A strict-correlation bound on the ground state of four electrons hopping on 7 sites of a Lieb lattice

A finite lattice model has four spin-polarized electrons, at most one per site. The sites are A (0,0), B (1,0), C (2,0), D (3,0), E (4,0), F (2,1), G (4,1):

  A B C D E
      F   G

The Coulomb pair energy 120/r is rounded to w = 120, 85, 60, 54, 40, 38, 30, 29 at squared distances r² = 1, 2, 4, 5, 9, 10, 16, 17. An attraction −w to each of A, B and C (−170 on the site itself) gives the rounded site energies v = A −350, B −410, C −350, D −220, E −130, F −259, G −121. With n_i counting the particles on site i, the Hamiltonian is Ĥ = T + Σ v_i n_i + W, where W is the total repulsion and T hops with amplitude −t = −50 along the bonds AB, BC, CD, CF, DE, EG. E₀ is its lowest eigenvalue.

Bounds are rounded outwards (lower ones down, upper ones up). Gaps come from the printed numbers.

The pair energies are
    B   C   D   E   F   G
A 120  60  40  30  54  29
B     120  60  40  85  38
C         120  60 120  54
D             120  85  85
E                  54 120
F                      60

Upper bounds. Without hopping, a best configuration (list of occupied sites) is ABCD, with repulsion 120 + 60 + 40 + 120 + 60 + 120 = 520 and site energy −1330, so E₀ ≤ −810. A trial vector from diagonalizing 35 states gives E₀ ≤ −931.98, with ⟨n⟩ = A 1.00, B 0.95, C 0.61, D 0.33, E 0.47, F 0.42, G 0.22. Gaps are relative to the 121.98 that hopping gains.

Lower bounds. For any potential u, Ĥ = (T + Σ (v_i + u_i) n_i) + (W − Σ u_i n_i). The first part describes free fermions, and is at least the sum of its lowest filled levels, which are rounded down here. The second is classical, and is at least its minimum over the 35 configurations.
1. Take u = 0. The filled levels sum to −460.98 − 372.68 − 315.29 − 252.44 = −1401.39. The classical minimum is 347, at AEFG. So E₀ ≥ −1054.39 (gap 100%).
2. Take u = −v, which leaves bare hopping. The filled levels sum to −98.49 − 64.28 − 34.21 + 0.00 = −196.98. The classical minimum is 520 − 1330 = −810, at ABCD (tied with ABCE, ABCF and ABCG). So E₀ ≥ −1006.98 (gap 61%).
3. Take the mean field of the trial occupations, Σ_{j≠i} w_ij ⟨n_j⟩, rounded and shifted: u = (14, 83, 111, 88, 0, 82, 15). The filled levels sum to −391.33 − 308.36 − 249.33 − 192.61 = −1141.63. The classical minimum is 413 − 268 = 145, at BDFG. So E₀ ≥ −996.63 (gap 53%).
4. Maximize over u, which is Kohn–Sham theory with the strictly correlated functional, and round: u = (40, 141, 141, 75, 9, 89, 0). The filled levels sum to −351.25 − 279.80 − 218.39 − 191.02 = −1040.46. The classical minimum is 430 − 331 = 99, at ABCE (tied with ABCG, ABDF, ACEF and BCEF). So E₀ ≥ −941.46 (gap 7.8%).

Before u is rounded, mixtures of the free ground states and of the classical minima share one density, A 1.00, B 0.95, C 0.61, D 0.39, E 0.42, F 0.44, G 0.19 (uncertified). The determinant of the filled levels is itself a trial state, with energy at most −930.4. The gap of 9.48 has two sources: the trial vector lies 1.29 above step 4's sum of levels and 8.19 above its classical minimum. Eight of the vector's likeliest configurations are
configuration | repulsion W | Σu | W − Σu above its minimum | probability
ABCE | 120 + 60 + 30 + 120 + 40 + 60 = 430 | 331 | 0 | 0.270
ABEF | 120 + 30 + 54 + 40 + 85 + 54 = 383 | 279 | 5 | 0.149
ABDF | 120 + 40 + 54 + 60 + 85 + 85 = 444 | 345 | 0 | 0.140
ABCG | 120 + 60 + 29 + 120 + 38 + 54 = 421 | 322 | 0 | 0.135
ABCD | 120 + 60 + 40 + 120 + 60 + 120 = 520 | 397 | 24 | 0.134
ABFG | 120 + 54 + 29 + 85 + 38 + 60 = 386 | 270 | 17 | 0.057
ABCF | 120 + 60 + 54 + 120 + 85 + 120 = 559 | 411 | 49 | 0.023
ACEF | 60 + 30 + 54 + 60 + 120 + 54 = 378 | 279 | 0 | 0.022

Changing the hopping, with u optimized anew and each gap relative to that hopping's gain:
t | E₀ ≥, with u = 0 | E₀ ≥, best u | E₀ ≤ | gap
2 | −1022.1 | −813.270 | −812.989 | 9.4%
8 | −1022.5 | −826.58 | −823.76 | 20%
20 | −1025.4 | −857.95 | −850.83 | 17%
50 | −1054.4 | −941.46 | −931.98 | 7.8%
80 | −1120.8 | −1029.48 | −1020.77 | 4.1%
200 | −1493.1 | −1435.85 | −1416.38 | 3.2%